The one-electron bond of charges 0.4 and 0.2, over all distances

In atomic units and in the continuum, h = −∇²/2 − 0.4/r₁ − 0.2/r₂ has the ground-state energy ε when its centres are fixed R apart. Bound E, the least value of ε + 0.08/R.

Final and intermediate bounds are rounded outwards (lower ones down, upper ones up), with their coefficients and those of P rounded in the safe direction. The gap comes from the printed bounds.

1. Local energies at a few distances. Put ξ = (r₁ + r₂)/R, η = (r₂ − r₁)/R, x = (1 − η)/2 and ψ = (ξ + c)^σ·e^(βη − pξ)P(x), with σ = 0.6R/(2p) − 1. Then hψ/ψ + 2p²/R² = (GP/P − f)/(2r₁r₂), where y = 1/(ξ + c),
f = σ[2pc + σ + 1 − 2(p(c² − 1) + cσ)y + (σ − 1)(c² − 1)y²] and GP = x(1 − x)(4(p² − β²)P + 4βP′ − P″) + (1 − 2x)((2β − 0.2R)P − P′).
By Barta's inequality, P > 0 and GP ≥ P·max f prove that h is at least −2p²/R². P comes from the power series, and a polynomial is nonnegative on [0, 1] if its coefficients' running sums are.
R = 1.6, p = 0.455: σ = 0.96/0.91 − 1 ≈ 0.054945, and c = 0.96 gives f ≤ 0.1060 − 0.0018y + 0.0041y² ≤ 0.1062 for 0 < y ≤ 1/1.96. With β = 0.15, P = 1 − 0.13x + 0.11x² has GP − 0.1062P = 0.0038 + 0.016506x + 0.016865x² + 0.049544x³ − 0.081191x⁴ ≥ 0. So R²ε ≥ −0.41405.
R = 2, p = 0.558: σ = 1.2/1.116 − 1 ≈ 0.075269, and c = 0.95 gives f ≤ 0.1608 − 0.0025y + 0.0068y² ≤ 0.1614 for 0 < y ≤ 1/1.95. With β = 0.2, P = 1 − 0.162x + 0.164x² has GP − 0.1614P = 0.0006 + 0.0020028x + 0.088230528x² + 0.091458656x³ − 0.178014784x⁴ ≥ 0. So R²ε ≥ −0.622728.
R = 2.5, p = 0.683: σ = 1.5/1.366 − 1 ≈ 0.098097, and c = 0.95 gives f ≤ 0.2351 − 0.0052y + 0.0087y² ≤ 0.2351 for 0 < y ≤ 1/1.95. With β = 0.3, P = 1 − 0.14x + 0.22x² + 0.03x³ has GP − 0.2351P = 0.0049 − 0.00313x + 0.02748816x² + 0.43409116x³ − 0.40013164x⁴ − 0.04517868x⁵ ≥ 0. So R²ε ≥ −0.932978.
R = 3.2, p = 0.842: σ = 1.92/1.684 − 1 ≈ 0.14014, and c = 0.94 gives f ≤ 0.3817 − 0.0094y + 0.0141y² ≤ 0.3817 for 0 < y ≤ 1/1.94. With β = 0.3, P = 1 − 0.422x + 0.345x² − 0.033x³ + 0.037x⁴ has GP − 0.3817P = 0.0003 + 0.0034134x + 0.001486268x² + 0.005697652x³ + 0.082283532x⁴ − 0.00133008x⁵ − 0.091606672x⁶ ≥ 0. So R²ε ≥ −1.417928.
R = 4.2, p = 1.07: σ = 2.52/2.14 − 1 ≈ 0.17757, and c = 0.9 gives f ≤ 0.552 + 0.016y + 0.028y² ≤ 0.569 for 0 < y ≤ 1/1.9. With β = 0.5, P = 1 − 0.41x + 0.44x² + 0.01x³ + 0.08x⁴ has GP − 0.569P = 0.001 + 0.02729x + 0.034004x² + 0.03777x³ + 0.604852x⁴ − 0.415028x⁵ − 0.286368x⁶ ≥ 0. So R²ε ≥ −2.2898.
R = 5.5, p = 1.35: σ = 3.3/2.7 − 1 ≈ 0.22222, and c = 0.9 gives f ≤ 0.812 + 0.026y + 0.033y² ≤ 0.835 for 0 < y ≤ 1/1.9. With β = 0.5, P = 1 − 0.94x + 0.9x² − 0.26x³ + 0.23x⁴ has GP − 0.835P = 0.005 + 0.0089x − 0.0121x² + 0.0367x³ + 0.43655x⁴ + 1.2881x⁵ − 1.4467x⁶ ≥ 0. So R²ε ≥ −3.645.

2. Between them. R²ε is concave, since in units of R the operator R²h is linear in R. So it lies above its chords, and for U = ε + 0.08/R:
R ≤ 1.3: the united atom gives R²ε ≥ −0.18R², and U ≥ −0.1185.
1.3 to 1.6: R²ε ≥ 0.1718 − 0.3662R, so U ≥ 0.1718/R² − 0.2862/R ≥ −0.1185, with the minimum at R = 1.3.
1.6 to 2: R²ε ≥ 0.4206 − 0.5217R, so U ≥ 0.4206/R² − 0.4417/R ≥ −0.1160, with the minimum at R ≈ 1.90.
2 to 2.5: R²ε ≥ 0.6182 − 0.6205R, so U ≥ 0.6182/R² − 0.5405/R ≥ −0.1182, with the minimum at R ≈ 2.29.
2.5 to 3.2: R²ε ≥ 0.7990 − 0.6928R, so U ≥ 0.7990/R² − 0.6128/R ≥ −0.1175, with the minimum at R ≈ 2.61.
3.2 to 4.2: R²ε ≥ 1.3721 − 0.8719R, so U ≥ 1.3721/R² − 0.7919/R ≥ −0.1143, with the minimum at R ≈ 3.47.
4.2 to 5.5: R²ε ≥ 2.0887 − 1.0425R, so U ≥ 2.0887/R² − 0.9625/R ≥ −0.1109, with the minimum at R ≈ 4.34.
R ≥ 5.5: ε rises with R (Lieb and Simon), so U ≥ −3.645/5.5² ≥ −0.1205.
The least of these gives E ≥ −0.1205.

3. A trial state at R = 2.4. Take e^(−0.62ξ)Y with Y = 1 + 0.26η + 0.09η². The volume element is (ξ² − η²)dξ dη. So for charges Z₁ and Z₂ and a decay rate w in ξ, ⟨h⟩ = 2⟨w²(ξ² − 1) + (1 − η²)Y′²/Y² − R(Z₁ + Z₂)ξ − R(Z₁ − Z₂)η⟩/(R²⟨ξ² − η²⟩), with separate averages over ξ and η. The weight e^(−1.24ξ) on ξ > 1 gives ⟨ξ⟩ = 56/31 and ⟨ξ²⟩ = 3761/961. Also
Y² = 1 + 0.52η + 0.2476η² + 0.0468η³ + 0.0081η⁴ and (1 − η²)Y′² = 0.0676 + 0.0936η − 0.0352η² − 0.0936η³ − 0.0324η⁴.
The weight Y² has mean about 1.08415 on |η| < 1, and gives ⟨η⟩ ≈ 0.16851, ⟨η²⟩ ≈ 0.35420 and ⟨(1 − η²)Y′²/Y²⟩ = 7408/162623. So
⟨h⟩ ≈ 2(0.62²·2.9136 + 0.045553 − 1.44·1.8065 − 0.48·0.16851)/(2.4²(3.9136 − 0.35420)), and ⟨h⟩ ≤ −0.1479. Hence E ≤ −0.1479 + 0.08/2.4 ≤ −0.1145.

Result: −0.1205 ≤ E ≤ −0.1145. The gap is 17.4% of the trial state's bond energy, 0.0345. Numerical separation gives −0.1146 (uncertified), 0.0059 above the lower bound and 0.0001 below the upper. Against the separated limit −0.08, the bond is worth between 0.0345 and 0.0405. The weakest stretch starts at R = 5.5.